An exciton on an ionized acceptor in a trap: a lower bound from the local energy, built term by term

Particles 1 and 2 move with masses 1 and 4 and charges −1 and 1, around a fixed particle 3 of charge −1. The distances of 1 and 2 from 3 are a and b, and from each other u. Throughout, ∇² stands for Σ∇ᵢ²/mᵢ and ∇f·∇g for Σ∇ᵢf·∇ᵢg/mᵢ, summed over the moving particles. Harmonic traps of frequencies 0.5 and 0.15 pull 1 and 2 towards 3. E is the ground-state energy. In units with ħ = 1, in which the Coulomb energy of unit charges at unit distance is 1,
  H = −∇²/2 + V, with V = 1/a − 1/b − 1/u + a²/8 + 9b²/200.
A large variational calculation gives E ≈ −1.23687 (computed). The task is to prove a lower bound without a basis set.

The configurations are |a − b| ≤ u ≤ a + b. The cosines of the triangle's angles at 1, 2 and 3 are c₁ = (a² + u² − b²)/(2au), c₂ = (b² + u² − a²)/(2bu) and c = (a² + b² − u²)/(2ab). The lowest state is unique and has no nodes, so it is a function of a, b and u. With Δ = ∇²,
  |∇a|² = 1, |∇b|² = 1/4, |∇u|² = 5/4, ∇a·∇b = 0, ∇a·∇u = c₁, ∇b·∇u = c₂/4, Δa = 2/a, Δb = 1/(2b), Δu = 5/(2u).

The local energy of φ = exp(−S) is
  W = Hφ/φ = V + ΔS/2 − |∇S|²/2.
For any state ψ of this form, integration by parts gives ⟨ψ|H − W|ψ⟩ = ∫|∇ψ − ψ∇φ/φ|²/2 ≥ 0, so E ≥ inf W (Barta's inequality). Here S must be finite inside the region. It may have cusps, but no kink across a surface, which would add a delta function to W. W is concave in the coefficients of S, so optimizing them is a convex problem with one constraint for each configuration, and only a few constraints are active. Adding a multiple of f to S changes W at the rate Δf/2 − ∇S·∇f. It can raise the best bound by at most its coefficient times the sum of these rates, weighted by the active constraints' Lagrange multipliers. Limits are for ε → 0⁺. Where W diverges, the constraint is that its leading coefficient is not negative, and the rates are those of that coefficient. The rates use the printed coefficients. Multipliers and optimized values are only computed. The multipliers add up to 1, apart from those where W diverges, and negligible ones are left out. “Proved” means that W ≥ the bound, with its denominators cleared, was verified rigorously for all configurations by Bernstein subdivision. Proved bounds are rounded down, and the gaps and their percentages come from the bounds and E as printed.

Start with S = αa + βb + γu + δa² + ηb², for which
  W = (α + 1)/a + (β − 4)/(4b) + (5γ − 4)/(4u) − 5γ²/8 + 3δ + 3η/4 + a²/8 + 9b²/200 − (α + 2δa)²/2 − (β + 2ηb)²/8 − γc₁(α + 2δa) − γc₂(β + 2ηb)/4.
With η = −0.03, δ = 0.2, γ = 0.8, β = 4 and α = −0.56, E ≥ −2.13 is proved, which leaves a gap of 0.89 to the computed E.
At the optimum, the active constraints are:
  (1) a = 1.99, b = 0.178, u = 2.168 (in line on opposite sides of 3): multiplier 0.82
  (2) a = 0.79, b = 0.92, u = 0.13 (in line on the same side of 3): multiplier 0.18

Each new term comes from a scan of simple ones, with constants sized from the variational wave function. Every candidate in turn is added, with all the coefficients roughly optimized, and one is picked by how much of the gap it closes, with a penalty for a long Δf. The other candidates shown are sampled afterwards, favouring those that gain, but leaving out any that beat it or nearly tie. Pairs of the candidates shown are tried too, though some may be skipped. A pair is kept only if it looks clearly better than those tried that include the term picked and have no tiny coefficient. The search also tries dropping a term that it added earlier, or changing any constant in it. These tries are reported only when they are adopted.

Round 1. About 190 candidates are tried for a term ζf, including these:
  f = u²/(5 + a + b)², Δf = 15/(2(5 + a + b)²) − 4u²/(a(5 + a + b)³) − u²/(b(5 + a + b)³) − 2u(4c₁ + c₂)/(5 + a + b)³ + 15u²/(2(5 + a + b)⁴).
  f = (a − b)²/(2 + u)², Δf = 4(a − b)/(a(2 + u)²) − (a − b)/(b(2 + u)²) + 5/(2(2 + u)²) − 5(a − b)²/(u(2 + u)³) + 2(a − b)(c₂ − 4c₁)/(2 + u)³ + 15(a − b)²/(2(2 + u)⁴).
  f = ln(2 + (b − u)²), Δf = (b − u)/(b(2 + (b − u)²)) − 5(b − u)/(u(2 + (b − u)²)) + (3 − c₂)/(2 + (b − u)²) + 2(b − u)²(c₂ − 3)/(2 + (b − u)²)².
  f = a²/(0.5 + b + u)², Δf = 6/(0.5 + b + u)² − a²/(b(0.5 + b + u)³) − 5a²/(u(0.5 + b + u)³) − 8ac₁/(0.5 + b + u)³ + 3a²(3 + c₂)/(0.5 + b + u)⁴.
With all the coefficients optimized again:
  f | rates at (1), (2) | weighted sum | best ζ | bound
  u²/(5 + a + b)² | −0.13, 0.072 | −0.094 | −9.9 | −1.44
  (a − b)²/(2 + u)² | 0.033, 0.00073 | 0.027 | no gain (meaning under about 1% of what is left to gain)
  ln(2 + (b − u)²) | −1.3, −4.8 | −1.9 | −0.70 | −1.67
  a²/(0.5 + b + u)² | 0.38, 1.3 | 0.55 | no gain
Keep u²/(5 + a + b)², so that S = αa + βb + γu + δa² + ηb² + ζu²/(5 + a + b)².
With ζ = −10, η = −0.16, δ = 0.229, γ = 0.86, β = 4 and α = −0.2, E ≥ −1.45 is proved, which leaves a gap of 0.21.
At the optimum, the active constraints are:
  (1) a = 1.547, b = 0.337, u = 1.57 (88° apart as seen from 3): multiplier 0.68
  (2) a = 0.914, b = 0.127, u = 1.041 (in line on opposite sides of 3): multiplier 0.18
  (3) a = 0.79, b = 1.01, u = 0.22 (in line on the same side of 3): multiplier 0.09
  (4) a = 4.86, b = 0.42, u = 4.56 (43° apart as seen from 3): multiplier 0.05
  (5) a = ε + ε², b = ε², u = ε (both at 3, in line on the same side of 3): ε²W → β/4 − 1, multiplier 0.48

Round 2. About 190 candidates are tried for a term κf, including these:
  f = au/(a + b + u), Δf = (a⁴ + 10a³b − 2a³u + 13a²b² − a²u² − 8ab²u − 4b⁴ + 12b²u² + 8bu³)/(4abu(a + b + u)²).
  f = bu/(a + b + u), Δf = −(a⁴ − 7a²b² + 2a²bu − 3a²u² − 10ab³ − 2au³ − 4b⁴ + 8b³u + 4b²u²)/(4abu(a + b + u)²).
  f = u²/(a + b), Δf = 15/(2(a + b)) − 2u²/(a(a + b)²) − u²/(2b(a + b)²) − u(4c₁ + c₂)/(a + b)² + 5u²/(2(a + b)³).
  f = (b − u)/(5 + a), Δf = 1/(2b(5 + a)) − 5/(2u(5 + a)) − 2(b − u)/(a(5 + a)²) + 2c₁/(5 + a)² + 2(b − u)/(5 + a)³.
With all the coefficients optimized again:
  f | rates at (1), (2), (3), (4), (5) | weighted sum | best κ | bound
  au/(a + b + u) | −0.066, −0.16, 0.97, −0.78, −0.063 | −0.056 | −0.22 | −1.431
  bu/(a + b + u) | −0.15, 0.38, 1.6, −0.22, 0.13 | 0.16 | 0.83 | −1.338
  u²/(a + b) | 0.10, −2.4, 1.8, −0.27, −0.25 | −0.34 | −0.23 | −1.406
  (b − u)/(5 + a) | 0.0116, 0.269, −0.905, 0.00598, 0.05 | −0.00084 | no gain
Keep bu/(a + b + u), so that S = αa + βb + γu + δa² + ηb² + ζu²/(5 + a + b)² + κbu/(a + b + u).
With κ = 0.8, ζ = −5, η = 0.04, δ = 0.236, γ = 0.48, β = 3.6 and α = −0.18, E ≥ −1.342 is proved, which leaves a gap of 0.11.
At the optimum, the active constraints are:
  (1) a = 1.381, b = 0.309, u = 1.428 (92° apart as seen from 3): multiplier 0.96
  (2) a = 5.5, b = 1.8, u = 7.3 (in line on opposite sides of 3): multiplier 0.04
  (3) a = ε + ε², b = ε², u = ε (both at 3, in line on the same side of 3): ε²W → β/4 + κ/8 − 1, multiplier 0.8
  (4) a = 1.66ε, b = ε, u = 0.66ε (both at 3, in line on the same side of 3): the coefficient of 1/ε in W, multiplier 0.14

Round 3. About 190 candidates are tried for a term νf, including these:
  f = (u − a)/(1 + a + u), Δf = −2/(a(1 + a + u)) + 5/(2u(1 + a + u)) − 2(u − a)/(a(1 + a + u)²) − 5(u − a)/(2u(1 + a + u)²) − 1/(2(1 + a + u)²) + (9 + 8c₁)(u − a)/(2(1 + a + u)³).
  f = a/(5 + b + u), Δf = 2/(a(5 + b + u)) − a/(2b(5 + b + u)²) − 5a/(2u(5 + b + u)²) − 2c₁/(5 + b + u)² + a(3 + c₂)/(5 + b + u)³.
  f = ab/(2 + a + b)², Δf = a/(2b(2 + a + b)²) + 2b/(a(2 + a + b)²) − 2a/(2 + a + b)³ − 8b/(2 + a + b)³ + 15ab/(2(2 + a + b)⁴).
  f = ln(0.5 + a + b), Δf = 2/(a(0.5 + a + b)) + 1/(2b(0.5 + a + b)) − 5/(4(0.5 + a + b)²).
With all the coefficients optimized again:
  f | rates at (1), (2), (3), (4) | weighted sum | best ν | bound
  (u − a)/(1 + a + u) | −0.053, −0.021, 0, 1.3 | 0.13 | 0.27 | −1.319
  a/(5 + b + u) | −0.00062, −0.052, 0, 0.12 | 0.014 | 1.9 | −1.329
  ab/(2 + a + b)² | −0.035, −0.031, 0, 0 | −0.035 | −3.2 | −1.310
  ln(0.5 + a + b) | −0.22, −0.46, 0.5, 1.7 | 0.41 | 0.014 | −1.335
Keep ab/(2 + a + b)², so that S = αa + βb + γu + δa² + ηb² + ζu²/(5 + a + b)² + κbu/(a + b + u) + νab/(2 + a + b)².
With ν = −3, κ = 1, ζ = −4.5, η = −0.06, δ = 0.234, γ = 0.43, β = 3.807 and α = −0.107, E ≥ −1.313 is proved, which leaves a gap of 0.076.
At the optimum, the active constraints are:
  (1) a = 1.406, b = 0.201, u = 1.415 (88° apart as seen from 3): multiplier 0.71
  (2) a = 2.85, b = 0.65, u = 3 (97° apart as seen from 3): multiplier 0.2
  (3) a = 0.67, b = 1.25, u = 0.58 (in line on the same side of 3): multiplier 0.07
  (4) a = 0.25, b = 0.14, u = 0.11 (in line on the same side of 3): multiplier 0.02

Round 4. About 190 candidates are tried for a term τf, including these:
  f = ln(0.5 + u), Δf = 5/(2u(0.5 + u)) − 5/(4(0.5 + u)²).
  f = b²/(1 + a + u), Δf = 3/(2(1 + a + u)) − 2b²/(a(1 + a + u)²) − 5b²/(2u(1 + a + u)²) − bc₂/(1 + a + u)² + b²(9 + 8c₁)/(2(1 + a + u)³).
  f = (b − u)/(0.5 + a), Δf = 1/(2b(0.5 + a)) − 5/(2u(0.5 + a)) − 2(b − u)/(a(0.5 + a)²) + 2c₁/(0.5 + a)² + 2(b − u)/(0.5 + a)³.
  f = (u − a)/(1 + a + u).
With all the coefficients optimized again:
  f | rates at (1), (2), (3), (4) | weighted sum | best τ | bound
  ln(0.5 + u) | −0.18, −0.43, −0.28, 17 | 0.11 | 0.22 | −1.291
  b²/(1 + a + u) | 0.093, −0.060, −1.8, 0.30 | −0.066 | −0.29 | −1.301
  (b − u)/(0.5 + a) | 0.22, 0.010, −2.4, −13 | −0.27 | −0.16 | −1.287
  (u − a)/(1 + a + u) | −0.012, −0.035, −0.89, 6.8 | 0.058 | 0.29 | −1.296
Keep (b − u)/(0.5 + a), so that S = αa + βb + γu + δa² + ηb² + ζu²/(5 + a + b)² + κbu/(a + b + u) + νab/(2 + a + b)² + τ(b − u)/(0.5 + a).
With τ = −0.16, ν = −5.6, κ = 1.13, ζ = −3, η = −0.15, δ = 0.239, γ = 0.24, β = 4.153 and α = −0.063, E ≥ −1.288 is proved, which leaves a gap of 0.051.
At the optimum, the active constraints are:
  (1) a = 1.28, b = 0.326, u = 1.346 (95° apart as seen from 3): multiplier 0.769
  (2) a = 3.26, b = 0.61, u = 3.35 (93° apart as seen from 3): multiplier 0.16
  (3) a = 0.57, b = 0.27, u = 0.3 (in line on the same side of 3): multiplier 0.07
  (4) a = 0.06, b = 1.6, u = 1.66 (in line on opposite sides of 3): multiplier 0.001
  (5) a = 1.4 + ε, b = ε, u = 1.4 (particle 2 at 3, in line on the same side of 3): εW → β/4 − 245ζ/65536 + κ/8 + 35ν/1156 + 5τ/38 − 1, multiplier 1.2

Round 5. About 180 candidates are tried for a term ξf, including these:
  f = (a − b)/(2 + a + b), Δf = −(2a − 8b + 3a² − 12b² + a³ − 4b³)/(ab(2 + a + b)³).
  f = ab/(5 + a + b), Δf = a/(2b(5 + a + b)) + 2b/(a(5 + a + b)) − a/(5 + a + b)² − 4b/(5 + a + b)² + 5ab/(2(5 + a + b)³).
  f = ln(0.5 + (b − u)²), Δf = (b − u)/(b(0.5 + (b − u)²)) − 5(b − u)/(u(0.5 + (b − u)²)) + (3 − c₂)/(0.5 + (b − u)²) + 2(b − u)²(c₂ − 3)/(0.5 + (b − u)²)².
  f = ln(0.05 + b²), Δf = 3/(2(0.05 + b²)) − b²/(0.05 + b²)².
  f = 1/(0.5 + a + b), Δf = −2/(a(0.5 + a + b)²) − 1/(2b(0.5 + a + b)²) + 5/(2(0.5 + a + b)³).
With all the coefficients optimized again:
  f | rates at (1), (2), (3), (4), (5) | weighted sum | best ξ | bound
  (a − b)/(2 + a + b) | 0.0843, 0.0256, 0.260, 6.66, −0.104 | −0.031 | −1.1 | −1.271
  ab/(5 + a + b) | −0.054, −0.28, 0.048, 4.0, 0.055 | −0.013 | −0.38 | −1.283
  ln(0.5 + (b − u)²) | −0.078, −0.73, 4.5, 2.2, −0.28 | −0.20 | −0.0074 | −1.286
  ln(0.05 + b²) | −1.6, −2.2, 0.067, −1.2, 0 | −1.6 | −0.0018 | −1.284
  1/(0.5 + a + b) | 0.16, 0.12, −0.20, −3.3, −0.069 | 0.042 | 0.085 | −1.285
Keep (a − b)/(2 + a + b), so that S = αa + βb + γu + δa² + ηb² + ζu²/(5 + a + b)² + κbu/(a + b + u) + νab/(2 + a + b)² + τ(b − u)/(0.5 + a) + ξ(a − b)/(2 + a + b).
With ξ = −1, τ = −0.15, ν = −4.2, κ = 1.02, ζ = −3.5, η = −0.007, δ = 0.217, γ = 0.29, β = 3.623 and α = 0.155, E ≥ −1.273 is proved, which leaves a gap of 0.036.

In all, S = 0.155a + 3.623b + 0.29u + 0.217a² − 0.007b² − 3.5u²/(5 + a + b)² + 1.02bu/(a + b + u) − 4.2ab/(2 + a + b)² − 0.15(b − u)/(0.5 + a) − (a − b)/(2 + a + b)
gives E ≥ −1.273. The gap is 4.0% of the first one. Optimized, all the terms give −1.271, and leaving out one that was added earlier would give:
  without u²/(5 + a + b)²: −1.349
  without bu/(a + b + u): −1.402
  without ab/(2 + a + b)²: −1.335
  without (b − u)/(0.5 + a): −1.310